Bazley's projection for a perturbed oscillator on the line

(a) A particle on the line has H = −d²/dx² + V with V = V₀ + P, V₀ = x² and P = 1/(2(x² + 2)) (ħ²/2m = 1). E₀ is its lowest energy. Bound E₀ from below using only matrix elements of 1/P.
(b) As in (a), with V₀ = 4x².

Bounds are rounded outwards (lower ones down, upper ones up). Gaps and percentages come from the rounded numbers as printed.

(a) The ground state has no node, so work among even states. By symmetry all formulas are written for x > 0.

With V₀ alone the levels are eₙ = 4n + 1, so E₀ ≥ 1. As P > 0, Cauchy–Schwarz gives P ≥ Σ|φᵢ⟩(M⁻¹)ᵢⱼ⟨φⱼ| over the first few eigenfunctions, with Mᵢⱼ = (φᵢ, φⱼ/P). This leaves all other levels unmoved. Here 1/P = 2x² + 4. In units of ‖φ₀‖², integrals are averages over e^(−x²), with ⟨xⁿ⁺²⟩/⟨xⁿ⟩ = (n + 1)/2.

Start with φ₀ = e^(−x²/2):
  M₀₀ = ⟨4 + 2x²⟩ = 4 + 1 = 5
The lowest level moves to 1 + 1/5 = 6/5, which is under e₁ = 5 and so bounds E₀.

Add φ₁ = (1 − 2x²)e^(−x²/2), of energy 5 and squared norm 2:
  M₀₁ = ⟨4 − 6x² − 4x⁴⟩ = 4 − 3 − 3 = −2
  M₁₁ = ⟨4 − 14x² + 8x⁴ + 8x⁶⟩ = 4 − 7 + 6 + 15 = 18
On this span the operator is diag(e) + M⁻¹diag(‖φ‖²) = [[52/43, 2/43], [1/43, 220/43]]. Its characteristic equation 43E² − 272E + 266 = 0 has no root below 1.209, which is under e₂ = 9 and so bounds E₀.

Add φ₂ = (1 − 4x² + 4x⁴/3)e^(−x²/2), of energy 9 and squared norm 8/3:
  M₀₂ = ⟨4 − 14x² − 8x⁴/3 + 8x⁶/3⟩ = 4 − 7 − 2 + 5 = 0
  M₁₂ = ⟨4 − 22x² + 76x⁴/3 + 8x⁶ − 16x⁸/3⟩ = 4 − 11 + 19 + 15 − 35 = −8
  M₂₂ = ⟨4 − 30x² + 176x⁴/3 − 16x⁶/3 − 128x⁸/9 + 32x¹⁰/9⟩ = 4 − 15 + 44 − 10 − 280/3 + 105 = 104/3
On this span the operator is diag(e) + M⁻¹diag(‖φ‖²) = [[604/499, 26/499, 8/499], [13/499, 2560/499, 20/499], [3/499, 15/499, 4534/499]]. Its characteristic equation 499E³ − 7698E² + 31846E − 28148 = 0 has no root below 1.21006, which is under e₃ = 13 and so bounds E₀.

Upper bound. Take ψ = (2 + x²)φ with φ = e^(−3x²/4), where the prefactor cancels the denominator of P. Averaging over the normalized φ², ⟨xⁿ⁺²⟩/⟨xⁿ⟩ = (n + 1)/3, so ⟨x²⟩ = 1/3, ⟨x⁴⟩ = 1/3 and ⟨x⁶⟩ = 5/9. Then
  norm = ⟨x⁴ + 4x² + 4⟩ = 1/3 + 4/3 + 4 = 17/3
  kinetic = ⟨9x⁶/4 + 3x⁴ + x²⟩ = 5/4 + 1 + 1/3 = 31/12
  potential = ⟨x⁶ + 4x⁴ + 9x²/2 + 1⟩ = 5/9 + 4/3 + 3/2 + 1 = 79/18
and E₀ ≤ (31/12 + 79/18)/(17/3) = 251/204 < 1.23040.

So 1.21006 ≤ E₀ ≤ 1.23040, a gap of 9.7% of the shift that P causes (0.210). Numerically (uncertified) E₀ ≈ 1.210301. On the same scale the lower bounds 1.00000, 1.20000, 1.20900 and 1.21006 miss it by 100%, 4.9%, 0.62% and 0.11%, and the upper by 9.6%.

(b) With V₀ alone the levels are eₙ = 2(4n + 1), so E₀ ≥ 2. Here 1/P = 2x² + 4. In units of ‖φ₀‖², integrals are averages over e^(−2x²), with ⟨xⁿ⁺²⟩/⟨xⁿ⟩ = (n + 1)/4.

Start with φ₀ = e^(−x²):
  M₀₀ = ⟨4 + 2x²⟩ = 4 + 1/2 = 9/2
The lowest level moves to 2 + 2/9 = 20/9, which is under e₁ = 10 and so bounds E₀.

Add φ₁ = (1 − 4x²)e^(−x²), of energy 10 and squared norm 2:
  M₀₁ = ⟨4 − 14x² − 8x⁴⟩ = 4 − 7/2 − 3/2 = −1
  M₁₁ = ⟨4 − 30x² + 48x⁴ + 32x⁶⟩ = 4 − 15/2 + 9 + 15/2 = 13
On this span the operator is diag(e) + M⁻¹diag(‖φ‖²) = [[256/115, 4/115], [2/115, 1168/115]]. Its characteristic equation 115E² − 1424E + 2600 = 0 has no root below 2.22601, which is under e₂ = 18 and so bounds E₀.

Add φ₂ = (1 − 8x² + 16x⁴/3)e^(−x²), of energy 18 and squared norm 8/3:
  M₀₂ = ⟨4 − 30x² + 16x⁴/3 + 32x⁶/3⟩ = 4 − 15/2 + 1 + 5/2 = 0
  M₁₂ = ⟨4 − 46x² + 376x⁴/3 − 32x⁶/3 − 128x⁸/3⟩ = 4 − 23/2 + 47/2 − 5/2 − 35/2 = −4
  M₂₂ = ⟨4 − 62x² + 800x⁴/3 − 192x⁶ − 512x⁸/9 + 512x¹⁰/9⟩ = 4 − 31/2 + 50 − 45 − 70/3 + 105/2 = 68/3
On this span the operator is diag(e) + M⁻¹diag(‖φ‖²) = [[4112/1847, 68/1847, 16/1847], [34/1847, 18776/1847, 72/1847], [6/1847, 54/1847, 33476/1847]]. Its characteristic equation 1847E³ − 56364E² + 456632E − 757600 = 0 has no root below 2.22622, which is under e₃ = 26 and so bounds E₀.

Upper bound. Take ψ = (2 + x²)φ with φ = e^(−4x²/3), where the prefactor cancels the denominator of P. Averaging over the normalized φ², ⟨xⁿ⁺²⟩/⟨xⁿ⟩ = 3(n + 1)/16, so ⟨x²⟩ = 3/16, ⟨x⁴⟩ = 27/256 and ⟨x⁶⟩ = 405/4096. Then
  norm = ⟨x⁴ + 4x² + 4⟩ = 27/256 + 3/4 + 4 = 1243/256
  kinetic = ⟨64x⁶/9 + 160x⁴/9 + 100x²/9⟩ = 45/64 + 15/8 + 25/12 = 895/192
  potential = ⟨4x⁶ + 16x⁴ + 33x²/2 + 1⟩ = 405/1024 + 27/16 + 99/32 + 1 = 6325/1024
and E₀ ≤ (895/192 + 6325/1024)/(1243/256) = 33295/14916 < 2.23217.

So 2.22622 ≤ E₀ ≤ 2.23217, a gap of 2.6% of the shift that P causes (0.226). Numerically (uncertified) E₀ ≈ 2.226250. On the same scale the lower bounds 2.00000, 2.22222, 2.22601 and 2.22622 miss it by 100%, 1.8%, 0.11% and 0.013%, and the upper by 2.6%.